The spectral gap from a supersymmetric partner

(a) On the line let W = 2x³ − x|x| + x/4 and H₋ = −d²/dx² + W² − W′. Its gap Δ is the slowest relaxation rate of the diffusion dX = −2W(X)dt + √2·dB. Bound Δ.
(b) As in (a), with W = 2x³ − (3/2)x|x| + x/4.
(c) As in (a), with W = 2x³ − 2x|x| + x/4.

Bounds are rounded outwards (lower ones down, upper ones up). Percentages come from the rounded numbers as printed.

(a) With Q = d/dx + W, H₋ = Q†Q annihilates the normalizable exp(−∫W). QQ† has the same spectrum without that zero, so Δ is the lowest level of H = QQ† = −d²/dx² + V, with V = W² + W′. V and its ground state are even, so only x > 0 is written. For x > 0, V = 4x⁶ − 4x⁵ + 2x⁴ − x³/2 + 97x²/16 − 2x + 1/4.

As H = H₋ + 2W′ and
  2W′ − 1/6 = 12x² − 4x + 1/3 = 12(x − 1/6)² ≥ 0
the Bakry–Émery bound is Δ ≥ 1/6 > 0.166.

For real w(x), integrating ‖ψ′ + wψ‖² by parts gives H = A†A + U, with A = d/dx + w and U = V + w′ − w² (w(0) = 0 leaves no boundary term). As A†A ≥ 0, Δ ≥ inf U, and a number lies under U if the difference can be written with no negative term.

With w = ax, U = 4x⁶ − 4x⁵ + 2x⁴ − x³/2 + (97/16 − a²)x² − 2x + a + 1/4, and inf U is largest near a = 2.04. For w = 2x,
  w′ = 2 and w² = 4x²
  U = 4x⁶ − 4x⁵ + 2x⁴ − x³/2 + 33x²/16 − 2x + 9/4
  U − 7/4 = 4x⁴(x − 1/2)² + x²(x − 1/4)² + 2(x − 1/2)² ≥ 0
so Δ ≥ 7/4 = 1.75.

No orthogonality is needed for an upper bound on the partner. The state ψ = e^(−a²x²/2) has ⟨xⁿ⁺²⟩/⟨xⁿ⟩ = (n + 1)/(2a²) and ⟨x⟩ = 1/(√π·a), and kinetic energy a²/2. So ⟨H⟩ = a²/2 + 15/(2a⁶) − 8/(√π·a⁵) + 3/(2a⁴) − 1/(2√π·a³) + 97/(32a²) − 2/(√π·a) + 1/4, which has a minimum near a = 1.63, and a = 5/3 gives Δ ≤ 25/18 + 2187/6250 − 1944/(3125√π) + 243/1250 − 27/(250√π) + 873/800 − 6/(5√π) + 1/4 < 2.186.

So 1.750 ≤ Δ ≤ 2.186, a gap of 20% of Δ itself. Numerically (uncertified) Δ ≈ 2.1440. On the same scale the lower bounds 0.166 and 1.750 miss it by 92% and 18%, and the upper by 2.0%.

(b) For x > 0, V = 4x⁶ − 6x⁵ + 13x⁴/4 − 3x³/4 + 97x²/16 − 3x + 1/4.

The Bakry–Émery bound Δ ≥ inf 2W′ says nothing, as 2W′ = 12x² − 6x + 1/2 gets down to about −0.25.

With w = ax, U = 4x⁶ − 6x⁵ + 13x⁴/4 − 3x³/4 + (97/16 − a²)x² − 3x + a + 1/4, and inf U is largest near a = 1.78. For w = 5x/3,
  w′ = 5/3 and w² = 25x²/9
  U = 4x⁶ − 6x⁵ + 13x⁴/4 − 3x³/4 + 473x²/144 − 3x + 23/12
  U − 7/6 = (x − 1/2)²[4x²(x − 1/4)² + 3] + 2x²/9 ≥ 0
so Δ ≥ 7/6 > 1.16.

The state ψ = e^(−a²x²/2) has ⟨xⁿ⁺²⟩/⟨xⁿ⟩ = (n + 1)/(2a²) and ⟨x⟩ = 1/(√π·a), and kinetic energy a²/2. So ⟨H⟩ = a²/2 + 15/(2a⁶) − 12/(√π·a⁵) + 39/(16a⁴) − 3/(4√π·a³) + 97/(32a²) − 3/(√π·a) + 1/4, which has a minimum near a = 1.53, and a = 3/2 gives Δ ≤ 9/8 + 160/243 − 128/(81√π) + 13/27 − 2/(9√π) + 97/72 − 2/√π + 1/4 < 1.72.

So 1.16 ≤ Δ ≤ 1.72, a gap of 34% of Δ itself. Numerically (uncertified) Δ ≈ 1.668. On the same scale the lower bound misses it by 30%, and the upper by 3.1%.

(c) For x > 0, V = 4x⁶ − 8x⁵ + 5x⁴ − x³ + 97x²/16 − 4x + 1/4.

The Bakry–Émery bound Δ ≥ inf 2W′ says nothing, as 2W′ = 12x² − 8x + 1/2 gets down to about −0.83.

With w = ax, U = 4x⁶ − 8x⁵ + 5x⁴ − x³ + (97/16 − a²)x² − 4x + a + 1/4, and inf U is largest near a = 1.57. For w = 3x/2,
  w′ = 3/2 and w² = 9x²/4
  U = 4x⁶ − 8x⁵ + 5x⁴ − x³ + 61x²/16 − 4x + 7/4
  U − 17/25 = (400/107)(x − 107/200)² + 4x²(x² − x + 1/8)² + 5x²/428 ≥ 0
so Δ ≥ 17/25 = 0.68.

With w = bx² + ax, U = 4x⁶ − 8x⁵ + (5 − b²)x⁴ − (2ab + 1)x³ + (97/16 − a²)x² + (2b − 4)x + a + 1/4, and inf U is largest near a = 1.18 and b = 0.829. For w = 4x²/5 + 6x/5,
  w′ = 8x/5 + 6/5 and w² = 16x⁴/25 + 48x³/25 + 36x²/25
  U = 4x⁶ − 8x⁵ + 109x⁴/25 − 73x³/25 + 1849x²/400 − 12x/5 + 29/20
  U − 16/15 = (x − 1/3)²[x(x − 11/10)²(4x + 52/15) + (236/75)(x − 1)² + 38x/3375 + 841/64800] + (1/32)(x − 1)² + 7x/8100 + 59/58320 ≥ 0
so Δ ≥ 16/15 > 1.066.

The state ψ = e^(−a²x²/2) has ⟨xⁿ⁺²⟩/⟨xⁿ⟩ = (n + 1)/(2a²) and ⟨x⟩ = 1/(√π·a), and kinetic energy a²/2. So ⟨H⟩ = a²/2 + 15/(2a⁶) − 16/(√π·a⁵) + 15/(4a⁴) − 1/(√π·a³) + 97/(32a²) − 4/(√π·a) + 1/4, which has a minimum near a = 1.44, and a = 3/2 gives Δ ≤ 9/8 + 160/243 − 512/(243√π) + 20/27 − 8/(27√π) + 97/72 − 8/(3√π) + 1/4 < 1.261.

So 1.066 ≤ Δ ≤ 1.261, a gap of 16% of Δ itself. Numerically (uncertified) Δ ≈ 1.1966. On the same scale the lower bounds 0.680 and 1.066 miss it by 43% and 11%, and the upper by 5.4%.